Necessary and sufficient conditions for the tail 1/r⁴ with interior 1 to bind

In the continuum in three dimensions, H = −∇² − g v(r) (ħ = 1, mass ½), with v(r) = 1 for r < 1 and v(r) = 1/r⁴ beyond. For angular momenta ℓ = 0, 1, 2, 4, 5, 6 and 12, bound the coupling at which the first bound state appears.

Bounds and their coefficients are rounded outwards (lower bounds down, sufficient couplings up). The table of lower bounds and the errors come from the printed numbers.

With t = ln r and λ = ℓ + ½, a sector binds exactly when some w(t), which stands for √r times the radial function, has ∫(w′² + λ²w²) dt < g∫q w² dt, where q = r²v. Hölder's inequality and the sharp Sobolev inequality on the line then require g^p I(p) ≥ C(2λ)^(2p−1), with I(p) = ∫q^p dt and C = p^p Γ(p)²/((p − 1)^(p−1) Γ(2p)) (Glaser–Martin–Grosse–Thirring). p = 1 is Bargmann's condition.

I(1) = ∫₀¹ r dr + ∫₁^∞ dr/r³ = 1/2 + 1/2 = 1, so g ≥ 2λ
I(5/4) ≈ 0.800000, so g ≥ 3.0824λ^(6/5)
I(3/2) ≈ 0.666667, so g ≥ 3.3463λ^(4/3)
I(2) = ∫₀¹ r³ dr + ∫₁^∞ dr/r⁵ = 1/4 + 1/4 = 1/2 = 0.5, so g ≥ 3.2659λ^(3/2)
I(3) = ∫₀¹ r⁵ dr + ∫₁^∞ dr/r⁷ = 1/6 + 1/6 = 1/3 ≈ 0.333333, so g ≥ 2.7849λ^(5/3)
I(4) = ∫₀¹ r⁷ dr + ∫₁^∞ dr/r⁹ = 1/8 + 1/8 = 1/4 = 0.25, so g ≥ 2.4266λ^(7/4)
I(6) = ∫₀¹ r¹¹ dr + ∫₁^∞ dr/r¹³ = 1/12 + 1/12 = 1/6 ≈ 0.166667, so g ≥ 2.0112λ^(11/6)
p → ∞ is Hardy's bound. q peaks at r = 1, and q ≤ 1 gives g ≥ λ².

The resulting lower bounds on g are:
ℓ | p = 1 | 5/4 | 3/2 | 2 | 3 | 4 | 6 | ∞
0 | 1.00 | 1.341 | 1.327 | 1.15 | 0.877 | 0.721 | 0.564 | 0.250
1 | 3.00 | 5.01 | 5.74 | 5.999 | 5.47 | 4.93 | 4.22 | 2.25
2 | 5.00 | 9.25 | 11.3 | 12.90 | 12.82 | 12.0 | 10.7 | 6.25
4 | 9.00 | 18.7 | 24.8 | 31.1 | 34.15 | 33.73 | 31.6 | 20.2
5 | 11.0 | 23.8 | 32.4 | 42.1 | 47.72 | 47.93 | 45.7 | 30.2
6 | 13.0 | 29.1 | 40.5 | 54.1 | 63.0 | 64.20 | 62.2 | 42.2
12 | 25.0 | 63.8 | 97.0 | 144 | 187 | 201.6 | 206.2 | 156

As v never rises, the s wave also needs √g ∫√v dr ≥ π/2 (Calogero–Cohn), and ∫√v dr ≈ 2.00000 gives g ≥ 0.61. Martin's s-wave condition is g² ∫v dr ∫r²v dr ≥ 1. Here ∫v dr = 1 + 1/3 = 4/3 ≈ 1.33333 and ∫r²v dr = 1/3 + 1 = 4/3 ≈ 1.33333, so g ≥ 0.74.

Any trial w gives a sufficient coupling, the left side's integral over the right's. Calogero's has a kink at r = R, and the Sobolev optimizers are smooth.
ℓ = 0: √min(r/R, R/r) with R = 1 gives 1/0.66667, or 1.51. √sech(ln r) gives (3π/8)/0.858407, or 1.373.
ℓ = 1: min(r/R, R/r)^(3/2) with R = 1 gives 3/0.40000, or 7.51. sech(3 ln(r)/2) gives 4/0.658937, or 6.071.
ℓ = 2: min(r/R, R/r)^(5/2) with R = 1 gives 5/0.28571, or 17.6. sech(5 ln(r)/2) gives (20/3)/0.502085, or 13.278.
ℓ = 4: min(r/R, R/r)^(9/2) with R = 1 gives 9/0.181818, or 49.6. sech²(9 ln(r)/4) gives (72/5)/0.417569, or 34.486.
ℓ = 5: min(r/R, R/r)^(11/2) with R = 1 gives 11/0.153846, or 71.6. sech²(11 ln(r)/4) gives (88/5)/0.361968, or 48.63.
ℓ = 6: min(r/R, R/r)^(13/2) with R = 1 gives 13/0.13333, or 97.6. sech³(13 ln(r)/6) gives (832/35)/0.367139, or 64.748.
ℓ = 12: min(r/R, R/r)^(25/2) with R = 1 gives 25/0.074074, or 338. sech⁵(5 ln(r)/2) gives (12800/231)/0.266681, or 207.79.

A validated node count gives the true thresholds, and relative errors are measured from the middle of its interval. The table has them for the better upper bound and for the best finite p above. Its last columns share out the latter's loss, unless that is negligible, between the two inequalities, in the true state (uncertified).
ℓ | between | upper bound's error | p | its error | Hölder's share | Sobolev's
0 | 1.3585 and 1.3586 | 1.1% | 5/4 | 1.3% | 82% | 18%
1 | 6.0542 and 6.0543 | 0.28% | 2 | 0.91% | 80% | 20%
2 | 13.1972 and 13.1973 | 0.61% | 2 | 2.3% | 79% | 21%
4 | 34.4383 and 34.4384 | 0.14% | 3 | 0.84% | 85% | 15%
5 | 48.438 and 48.439 | 0.40% | 4 | 1.0% | 76% | 24%
6 | 64.6502 and 64.6503 | 0.15% | 4 | 0.70% | 83% | 17%
12 | 207.473 and 207.474 | 0.15% | 6 | 0.61% | 81% | 19%

Where the rounded working above lands on a short decimal, the bound is taken one unit further out, to allow for the digits not shown.